The best order of 6 unequal ions in a linear harmonic trap

6 classical particles move on the x axis: 5 of kind A (charge q = 1, trap energy 2x²) and 1 of kind B (charge q = 4, trap energy 0.5x²). A pair at distance r adds qq′/r. Find the order in the ground state, and enclose its energy E₀.

Bounds, including the cost of other orders, are rounded outwards (lower ones down, upper ones up), and the closest rival's energy down and its slack up. Percentages come from the printed bounds.

Clusters first. Write each trap energy as kx²/2. The k total 21, so Lagrange's identity bounds the trap energy below by Σ_pairs kk′r²/42, and each pair can be minimized alone.
pair | number | energy | best r | minimum
AA | 10 | (8/21)r² + 1/r | 1.095 | 1.3700
AB | 5 | (2/21)r² + 4/r | 2.759 | 2.1748
So E₀ ≥ 24.57. The sum of a triple's three such pair energies has the minimum (certified as below) AAA 4.586 (×10), AAB 5.872 (×10). Each pair lies in 4 triples, and dividing the total by 4 gives E₀ ≥ 26.14. The 15 clusters of 4, divided by 6, give 27.33. The 6 clusters of 5, divided by 4, give 28.30.

In a fixed order each pair energy is convex in x′ − x, so it lies above its tangent at trial positions, a constant force qq′/r². The particles then decouple. With G the net force on one from the others, minimizing kx²/2 − Gx gives E ≥ E_trial − Σ (kx − G)²/(2k) for that whole order. Take AAAAAB at −1.2, −0.6, −0.1, 0.4, 0.9, 2.8. For each later particle, a row gives the distance, the pair energy and the force on that particle.
A₁ | 0.6, 1.667, 2.778 | 1.1, 0.909, 0.826 | 1.6, 0.625, 0.391 | 2.1, 0.476, 0.227 | 4, 1, 0.25
A₂ | 0.5, 2, 4 | 1, 1, 1 | 1.5, 0.667, 0.444 | 3.4, 1.176, 0.346
A₃ | 0.5, 2, 4 | 1, 1, 1 | 2.9, 1.379, 0.476
A₄ | 0.5, 2, 4 | 2.4, 1.667, 0.694
A₅ | 1.9, 2.105, 1.108
particle | G | kx | slack
A₁ | −4.472 | −4.8 | 0.013
A₂ | −3.012 | −2.4 | 0.047
A₃ | −0.65 | −0.4 | 0.0078
A₄ | 0.697 | 1.6 | 0.10
A₅ | 4.563 | 3.6 | 0.12
B₆ | 2.874 | 2.8 | 0.0027
The rows' pair energies sum to 4.677 + 4.843 + 4.379 + 3.667 + 2.105, and the trap adds 9.480. The minimum for AAAAAB is therefore in [28.86, 29.16].

trial for AAAAAB | lower | upper | gap/E₀
equal spacing 0.8 from −1.6, matched to the equilibrium | −7 | 36 | 148%
equilibrium rounded to 0.1 | 28.86 | 29.16 | 1.0%
equilibrium rounded to 0.01 | 29.1066 | 29.1116 | 0.017%
equilibrium rounded to 0.001 | 29.110965 | 29.111043 | 0.00027%
Measured from the final upper bound, the cluster bounds leave 16%, 10%, 6.1% and 2.8%.

The closest rival, AAAABA, taken at −1.3, −0.8, −0.3, 0.2, 1.2, 1.9, has the unbalanced forces −0.9821, 1.0628, 0.2156, 0.2984, −1.9455, 1.3507, so it can't go below its energy less its slack, 39.233 − 2.400 = 36.833. Certifying all 3 orders (up to reflection) at their equilibria, in interval arithmetic, took under 0.01 s.
rank | order | spacings | E, at least
1 | AAAAAB | 0.57, 0.50, 0.50, 0.55, 1.90 | 29.111033
2 | AAAABA | 0.55, 0.49, 0.49, 0.95, 0.76 | 39.15
3 | AAABAA | 0.54, 0.48, 0.79, 0.75, 0.53 | 42.55
The first equilibrium's energy is at most 29.111034. So 29.111033 ≤ E₀ ≤ 29.111034, and the ground state is AAAAAB. Any inequivalent order costs at least 10 more, about 34% of E₀.